Density-matrix bounds for H₃NNH⁺ as N2–N1–H1 bends, (7e, 7o)

The model geometry is Cs, with these bond lengths in Å: N1–N2 1.43; N1–H1 1.03; N2–H2, N2–H3 1.03; N2–H4 1.03. Angles: H4–N2–N1 108°, H2–N2–N1 113°, H1–N1–N2 106°. Dihedrals: H2–N2–N1–H1 61°, H4–N2–N1–H1 180°. From there the angle N2–N1–H1 is set to θ = 90°, 105°, 120°, 135°, 150°, 165° and 180°, the two arms turning rigidly. At each point H is the Coulomb Hamiltonian of 7 electrons in the 7 natural orbitals of a ²A″ CASSCF/def2-SVP solution, with 5 inner orbitals (4 a′, 1 a″) kept full. This finite model is defined by its integrals in double precision, and its lower bounds say nothing about the continuum.

Orbitals at 105° (Cs labels; main atomic weights):
1 (a′): σ(N2–H4); N2 2p 49%, H4 1s 29%
2 (a′): σ(N1–H1); N1 2p 52%, H1 1s 31%
3 (a′): σ(N1–N2); N2 2p 48%, N1 2p 41%
4 (a″): N1 2p
5 (a′): σ*(N1–N2); N1 2p 42%, N2 2p 31%
6 (a′): σ*(N1–H1); H1 1s 54%, N1 2p 30%
7 (a′): σ*(N2–H4); H4 1s 60%, N2 2p 23%

E(θ) is H's lowest doublet eigenvalue, in millihartree (mEh) from −110.803 hartree. The correlation energy will mean its depth below Φ, the high-spin determinant of these orbitals with most weight in that state. How do the lower bounds hold up along this path, and what do they prove about its shape?

Energy bounds are rounded outwards (lower ones down, upper ones up). The gaps and percentages that follow come from the printed numbers.

⟨H⟩ is linear in the one- and two-electron density matrices (the moments), so its minimum under conditions that every state obeys is a lower bound, here certified in interval arithmetic. The minimizing moments are called the optimum. With annihilators a, occupations n = a†a and their total N, ⟨B†B⟩ ≥ 0 for any linear combination B of monomials aa (D), a†a† (Q) or a†a (G). For aaa (T1) or a†aa (T2), the three-electron terms cancel in ⟨B†B + BB†⟩ ≥ 0. With S_z = S = 1/2, the sum rules are ⟨X(N↑ − 4)⟩ = ⟨X(N↓ − 3)⟩ = ⟨XS₊⟩ = 0 for X = 1 or a†a.

Full CI gives the trial state Ψ (²A″), which is numerically exact, so the gaps below are the lower bounds' own slack.
θ | natural occupations | weight of Φ | correlation energy | E ≤
90° | 1.98 1.98 1.97 1.00 0.03 0.02 0.02 | 0.96 | 75.3 | −63.343
105° | 1.98 1.98 1.97 1.00 0.03 0.02 0.02 | 0.96 | 73.8 | −73.731
120° | 1.98 1.98 1.97 1.00 0.03 0.02 0.02 | 0.96 | 73.7 | −66.466
135° | 1.98 1.98 1.97 1.00 0.04 0.02 0.02 | 0.96 | 74.3 | −47.230
150° | 1.98 1.98 1.97 1.00 0.04 0.02 0.02 | 0.96 | 74.8 | −21.769
165° | 1.98 1.98 1.97 1.00 0.04 0.02 0.02 | 0.96 | 73.6 | 2.484
180° | 1.98 1.98 1.97 1.00 0.03 0.02 0.01 | 0.96 | 71.0 | 14.880

Lower bounds, with each gap as a share of the correlation energy:
θ | DQ | DQG | DQG+T1 | DQG+T1+T2
90° | −299 (313%) | −67.34 (5.3%) | −64.232 (1.2%) | −63.454 (0.15%)
105° | −298 (304%) | −77.66 (5.3%) | −74.535 (1.1%) | −73.829 (0.13%)
120° | −290 (303%) | −70.36 (5.3%) | −67.251 (1.1%) | −66.557 (0.12%)
135° | −274 (305%) | −51.11 (5.2%) | −48.029 (1.1%) | −47.319 (0.12%)
150° | −248 (302%) | −25.66 (5.2%) | −22.584 (1.1%) | −21.858 (0.12%)
165° | −209 (287%) | −1.47 (5.4%) | 1.670 (1.1%) | 2.395 (0.12%)
180° | −143.6 (223%) | 10.53 (6.1%) | 14.056 (1.2%) | 14.808 (0.10%)
mean seconds | 1.2 | 2.3 | 3.9 | 25

Next is the DQG optimum, uncertified. An eigenvalue is the least value of a condition's mean square over B with coefficients of norm 1 (– if above −10⁻⁵).
θ | DQG gap | largest difference from Ψ's occupations | T1 eigenvalue | T2 eigenvalue | gap closed by T1
90° | 3.997 | 0.0028 | −0.0030 | −0.0048 | 78%
105° | 3.929 | 0.0022 | −0.0030 | −0.0046 | 80%
120° | 3.894 | 0.0021 | −0.0030 | −0.0047 | 80%
135° | 3.88 | 0.0028 | −0.0029 | −0.0046 | 79%
150° | 3.891 | 0.0029 | −0.0029 | −0.0042 | 79%
165° | 3.954 | 0.0025 | −0.0028 | −0.0044 | 79%
180° | 4.35 | 0.0022 | −0.0032 | −0.0064 | 81%

At 105°, Ψ has the leading weights |2221000⟩ 0.963, |2201200⟩ 0.0093, |0221002⟩ 0.0061 (digits are occupations of that point's natural orbitals, in order). The DQG optimum violates T1, for example on orbitals 1 [σ(N2–H4)], 3 [σ(N1–N2)], 5 [σ*(N1–N2)] and 7 [σ*(N2–H4)]. Take B₁ = a₅↓a₃↓a₃↑ and B₂ = a₇↑a₃↓a₁↓ (braces are anticommutators).
rounded mean of | Ψ | DQG
{B₁†, B₁} = n₃↑n₃↓n₅↓ + (1−n₃↑)(1−n₃↓)(1−n₅↓) = 1 − n₃↑ − n₃↓ − n₅↓ + n₃↑n₃↓ + n₃↑n₅↓ + n₃↓n₅↓ | 0.0022 | 0.0019
{B₂†, B₂} = n₁↓n₃↓n₇↑ + (1−n₁↓)(1−n₃↓)(1−n₇↑) | 0.0013 | −0.0001
{B₁†, B₂} = [n₃↓ + (1−n₃↓)]a†₃↑a†₅↓a₇↑a₁↓ = a†₃↑a†₅↓a₇↑a₁↓ | −0.0003 | −0.0014
The last column's −0.0001 for B₂ is already impossible, and the cross term makes it worse. For B = B₁ + B₂, ⟨B†B + BB†⟩ = 0.0019 − 0.0001 − 2×0.0014 = −0.0010, against 0.0029 in Ψ. Alone, this 2×2 block gains next to nothing.

That optimum also violates T2, for example on orbitals 1 [σ(N2–H4)], 3 [σ(N1–N2)], 5 [σ*(N1–N2)] and 7 [σ*(N2–H4)]. Take B₁ = a†₅↑a₇↑a₁↑ and B₂ = a†₇↓a₇↑a₃↓.
rounded mean of | Ψ | DQG
{B₁†, B₁} = n₁↑(1−n₅↑)n₇↑ + (1−n₁↑)n₅↑(1−n₇↑) = n₅↑ − n₁↑n₅↑ + n₁↑n₇↑ − n₅↑n₇↑ | 0.0017 | 0.0007
{B₂†, B₂} = n₃↓n₇↑(1−n₇↓) + (1−n₃↓)(1−n₇↑)n₇↓ | 0.0012 | 0.0001
{B₁†, B₂} = −[n₇↑ + (1−n₇↑)]a†₁↑a†₇↓a₅↑a₃↓ = −a†₁↑a†₇↓a₅↑a₃↓ | 0.0003 | 0.0013
In the last column the cross term's size exceeds the Cauchy–Schwarz limit √(0.0007×0.0001) = 0.0003. For B = B₁ − B₂, ⟨B†B + BB†⟩ = 0.0007 + 0.0001 − 2×0.0013 = −0.0018, against 0.0023 in Ψ. Alone, this 2×2 block gains next to nothing.

At 180°, where the DQG gap is largest in mEh, Ψ has the leading weights |2221000⟩ 0.962, |2201200⟩ 0.0087, |2021020⟩ 0.0053. The DQG optimum violates T2, for example on orbitals 1 [σ(N1–N2, N1–H1)], 3 [σ(N1–N2)], 4 [N1 2p] and 5 [σ*(N1–N2)]. Take B₁ = a†₄↑a₅↓a₄↓, B₂ = a†₅↑a₅↓a₃↓ and B₃ = a†₅↑a₅↓a₁↓.
rounded mean of | Ψ | DQG
{B₁†, B₁} = (1−n₄↑)n₄↓n₅↓ + n₄↑(1−n₄↓)(1−n₅↓) = n₄↑ − n₄↑n₄↓ − n₄↑n₅↓ + n₄↓n₅↓ | 0.9794 | 0.9827
{B₂†, B₂} = n₃↓(1−n₅↑)n₅↓ + (1−n₃↓)n₅↑(1−n₅↓) | 0.0047 | 0.0036
{B₃†, B₃} = n₁↓(1−n₅↑)n₅↓ + (1−n₁↓)n₅↑(1−n₅↓) | 0.0060 | 0.0035
{B₁†, B₂} = −[n₅↓ + (1−n₅↓)]a†₄↓a†₅↑a₄↑a₃↓ = −a†₄↓a†₅↑a₄↑a₃↓ | 0.0307 | 0.0356
{B₁†, B₃} = −[n₅↓ + (1−n₅↓)]a†₄↓a†₅↑a₄↑a₁↓ = −a†₄↓a†₅↑a₄↑a₁↓ | −0.0531 | −0.0589
{B₂†, B₃} = [(1−n₅↑)n₅↓ − n₅↑(1−n₅↓)]a†₃↓a₁↓ = −(n₅↑ − n₅↓)a†₃↓a₁↓ | −0.0003 | 0.0001
For B = B₁ − 6B₂ + 10B₃, the last column gives ⟨B†B + BB†⟩ = 0.9827 + 36×0.0036 + 100×0.0035 − 12×0.0356 − 20×0.0589 − 120×0.0001 = −0.1549, against 0.3542 in Ψ. Alone, this 3×3 block gives E ≥ 10.56, closing 0.7% of the gap.

That optimum also violates T1, for example on orbitals 1 [σ(N1–N2, N1–H1)], 2 [σ(N2–H4)], 3 [σ(N1–N2)] and 6 [σ*(N2–H4)]. Take B₁ = a₆↑a₃↓a₁↓ and B₂ = a₆↑a₃↓a₂↓.
rounded mean of | Ψ | DQG
{B₁†, B₁} = n₁↓n₃↓n₆↑ + (1−n₁↓)(1−n₃↓)(1−n₆↑) = 1 − n₁↓ − n₃↓ − n₆↑ + n₁↓n₃↓ + n₁↓n₆↑ + n₃↓n₆↑ | 0.0075 | 0.0055
{B₂†, B₂} = n₂↓n₃↓n₆↑ + (1−n₂↓)(1−n₃↓)(1−n₆↑) | 0.0019 | 0.0007
{B₁†, B₂} = [n₃↓n₆↑ − (1−n₃↓)(1−n₆↑)]a†₁↓a₂↓ = −(1 − n₃↓ − n₆↑)a†₁↓a₂↓ | 0.0029 | 0.0031
In the last column the cross term's size exceeds the Cauchy–Schwarz limit √(0.0055×0.0007) = 0.0020. For B = B₁ − 2B₂, ⟨B†B + BB†⟩ = 0.0055 + 4×0.0007 − 4×0.0031 = −0.0041, against 0.0035 in Ψ. Alone, this 2×2 block gains next to nothing.

One point's lower bound and another's upper bound enclose E(180°) − E(105°), which the trial energies put at 88.611.
conditions | at least | at most | width over that
DQG | 10.53 − (−73.731) = 84.261 | 14.880 − (−77.66) = 92.54 | 9.3%
DQG+T1 | 14.056 − (−73.731) = 87.787 | 14.880 − (−74.535) = 89.415 | 1.8%
DQG+T1+T2 | 14.808 − (−73.731) = 88.539 | 14.880 − (−73.829) = 88.709 | 0.19%
DQG proves that 105° is the lowest of these points in this orbital space, whereas DQ cannot rule out 90°, 120°, 135°, 150°, 165° or 180°.